Spin conditions in density-matrix bounds: the N⁻ ion, (6e, 8o)

H is the Coulomb Hamiltonian of 6 electrons in the 8 natural orbitals of a CASSCF/6-31G solution, averaged equally over ³B₂g and ¹B₃g, with 1 inner orbital (1 ag) kept full. This finite model is defined by its integrals in double precision, and its lower bounds say nothing about the continuum.

Orbitals (D2h labels; outer means beyond the valence shells):
1 (ag): 2s
2 (b₃u), 3 (b₂u), 4 (b₁u): 2p
5 (b₂u), 6 (b₃u): outer p
7 (ag): outer s
8 (b₁u): outer p

The determinant Φ with occupations |21210000⟩ and unpaired spins up lies at −54.2650 hartree. E is H's lowest triplet eigenvalue, in millihartree (mEh) from there, and −E will be called the correlation energy. How much does each way of imposing the spin tighten the lower bound, and can the bounds order the triplet and the singlet of this H?

Energy bounds are rounded outwards (lower ones down, upper ones up). The gaps and percentages that follow come from the printed numbers.

⟨H⟩ is linear in the one- and two-electron density matrices (the moments), so its minimum under conditions that every state obeys is a lower bound, here certified in interval arithmetic. The minimizing moments are called the optimum. With annihilators a, occupations n = a†a and their total N, ⟨B†B⟩ ≥ 0 for any linear combination B of monomials aa (D), a†a† (Q) or a†a (G). For aaa (T1) or a†aa (T2), the three-electron terms cancel in ⟨B†B + BB†⟩ ≥ 0. T2′ is ⟨B†B + CC†⟩ ≥ 0, where C is of type a†aa and B adds single annihilators to it.

Full CI (192 ³B₂g functions) gives a state Ψ with the leading weights |21210000⟩ 0.974, |11111010⟩ 0.0042, |21012000⟩ 0.0041, |20111100⟩ 0.0035, |21101001⟩ 0.0035, |10210110⟩ 0.0022 and occupations 1.985, 0.993, 1.978, 0.993, 0.021, 0.009, 0.012, 0.008. Another triplet has practically the same energy, so an optimum may resemble a mixture of states more than Ψ. Ψ proves E ≤ −62.890 and is numerically exact, so a lower bound's gap to that is its own slack. The lowest singlet (¹Ag, led by |22200000⟩ 0.649, |20220000⟩ 0.162) is at most −1.132, the lowest quintet (⁵B₁g, led by |21110001⟩ 0.948, |11120010⟩ 0.037) is at most 652.7 and the lowest septet (⁷B₁u, led by |11111100⟩ 0.993, |01111110⟩ 0.0041) is at most 1659.4.

With only ⟨X(N − 6)⟩ = 0, for X = 1 or a†a, every spin is admitted. ⟨X(S_z − 1)⟩ = 0 admits every S ≥ 1. ⟨S²⟩ = 2 on spin-averaged moments admits mixtures, such as 2/3 singlet and 1/3 quintet (2/3×0 + 1/3×6 = 2). Those trial states give 2/3×(−1.132) + 1/3×652.7 ≈ 216.8, which is above E, so this mixture does no harm. One can also fix ⟨S²⟩ together with any S_z of the triplet. In the top component, S_z = 1, which is Ψ's and has 4 ↑ and 2 ↓ electrons, ⟨S₋S₊⟩ = 2 − 1×2 = 0, so ⟨XS₊⟩ = 0 as well.

Lower bounds on E, with gaps over the correlation energy:
imposed | moments | DQG | DQG+T1 | DQG+T1+T2′ | seconds | ⟨S²⟩ at DQG
no spin | 220 | −87.9 (40%) | −83.7 (33%) | −65.47 (4.1%) | 0.2/0.3/1.3 | 2.11
S², averaged | 220 | −85.8 (36%) | −83.6 (33%) | −65.08 (3.5%) | 0.2/0.3/1.4 | 2.00
S_z = 1 alone | 516 | −75.39 (20%) | −68.94 (9.6%) | −63.333 (0.70%) | 0.6/1.1/5.9 | 2.04
S², S_z = 0 | 516 | −85.6 (36%) | −81.56 (30%) | −65.03 (3.4%) | 0.6/1.3/6.7 | 2.00
S², S_z = 1, S₊ | 516 | −74.12 (18%) | −68.68 (9.2%) | −63.266 (0.60%) | 0.4/0.9/5.7 | 2.00

The top component closes 51% of the averaged DQG gap.

With S_z = 1 alone, the DQG optimum breaks ⟨XS₊⟩ = 0 for X = a†₄↓a₄↑.
term of XS₊ | Ψ | that optimum
a†₁↑a†₄↓a₄↑a₁↓ | 0.000 | 0.000
a†₂↑a†₄↓a₄↑a₂↓ | 0.000 | 0.004
a†₃↑a†₄↓a₄↑a₃↓ | 0.000 | 0.004
n₄↓ − n₄↑n₄↓ | 0.000 | 0.005
a†₄↓a†₅↑a₅↓a₄↑ | 0.000 | 0.000
a†₄↓a†₆↑a₆↓a₄↑ | 0.000 | 0.000
a†₄↓a†₇↑a₇↓a₄↑ | 0.000 | 0.001
a†₄↓a†₈↑a₈↓a₄↑ | 0.000 | −0.002
sum | 0.000 | 0.012

Even in the top component, the DQG optimum violates T1, for example on orbitals 1 [2s], 3 [2p], 5 [outer p] and 7 [outer s]. Take B₁ = a₅↑a₁↓a₁↑ and B₂ = a₇↑a₃↑a₁↓ (braces are anticommutators).
rounded mean of | Ψ | DQG
{B₁†, B₁} = n₁↑n₁↓n₅↑ + (1−n₁↑)(1−n₁↓)(1−n₅↑) = 1 − n₁↑ − n₁↓ − n₅↑ + n₁↑n₁↓ + n₁↑n₅↑ + n₁↓n₅↑ | 0.0097 | 0.0100
{B₂†, B₂} = n₁↓n₃↑n₇↑ + (1−n₁↓)(1−n₃↑)(1−n₇↑) | 0.0039 | 0.0018
{B₁†, B₂} = −[n₁↓ + (1−n₁↓)]a†₁↑a†₅↑a₇↑a₃↑ = −a†₁↑a†₅↑a₇↑a₃↑ | −0.0052 | −0.0056
In the last column the cross term's size exceeds the Cauchy–Schwarz limit √(0.0100×0.0018) = 0.0042. For B = B₁ + 2B₂, ⟨B†B + BB†⟩ = 0.0100 + 4×0.0018 − 4×0.0056 = −0.0052, against 0.0045 in Ψ. Alone, this 2×2 block gives E ≥ −74.10, closing 0.2% of the gap.

There too, the DQG optimum violates T2, for example on orbitals 1 [2s], 3 [2p], 5 [outer p] and 7 [outer s]. Take B₁ = a†₁↓a₇↑a₃↑ and B₂ = a†₁↓a₅↑a₁↑.
rounded mean of | Ψ | DQG
{B₁†, B₁} = (1−n₁↓)n₃↑n₇↑ + n₁↓(1−n₃↑)(1−n₇↑) = n₁↓ − n₁↓n₃↑ − n₁↓n₇↑ + n₃↑n₇↑ | 0.0090 | 0.0096
{B₂†, B₂} = n₁↑(1−n₁↓)n₅↑ + (1−n₁↑)n₁↓(1−n₅↑) | 0.0039 | 0.0014
{B₁†, B₂} = [(1−n₁↓) + n₁↓]a†₃↑a†₇↑a₅↑a₁↑ = a†₃↑a†₇↑a₅↑a₁↑ | 0.0052 | 0.0056
In the last column the cross term's size exceeds the Cauchy–Schwarz limit √(0.0096×0.0014) = 0.0037. For B = B₁ − 2B₂, ⟨B†B + BB†⟩ = 0.0096 + 4×0.0014 − 4×0.0056 = −0.0072, against 0.0038 in Ψ. Alone, this 2×2 block gives E ≥ −74.06, closing 0.5% of the gap.

With averaged moments, the DQG optimum violates T1, for example on orbitals 1 [2s] and 7 [outer s]. For B = a₇↓a₇↑a₁↑, {B†, B} = n₁↑n₇↑n₇↓ + (1−n₁↑)(1−n₇↑)(1−n₇↓) = 1 − n₁↑ − n₇↑ − n₇↓ + n₁↑n₇↑ + n₁↑n₇↓ + n₇↑n₇↓ has the mean 0.0020 in the averaged Ψ, but −0.0007 in that optimum.

The singlet is bounded with averaged moments and ⟨S²⟩ = 0. With the top component's bounds and the two trial energies, that encloses its height above the triplet.
conditions | singlet ≥ | at least | at most
DQG | −20.32 | −20.32 − (−62.890) = 42.570 | −1.132 − (−74.12) = 72.988
DQG+T1 | −15.86 | −15.86 − (−62.890) = 47.030 | −1.132 − (−68.68) = 67.548
DQG+T1+T2′ | −3.088 | −3.088 − (−62.890) = 59.802 | −1.132 − (−63.266) = 62.134
DQG proves that the triplet is the lower of the two in these orbitals, and the last rung pins the splitting to a width of 2.332, or 3.8% of the trial energies' difference.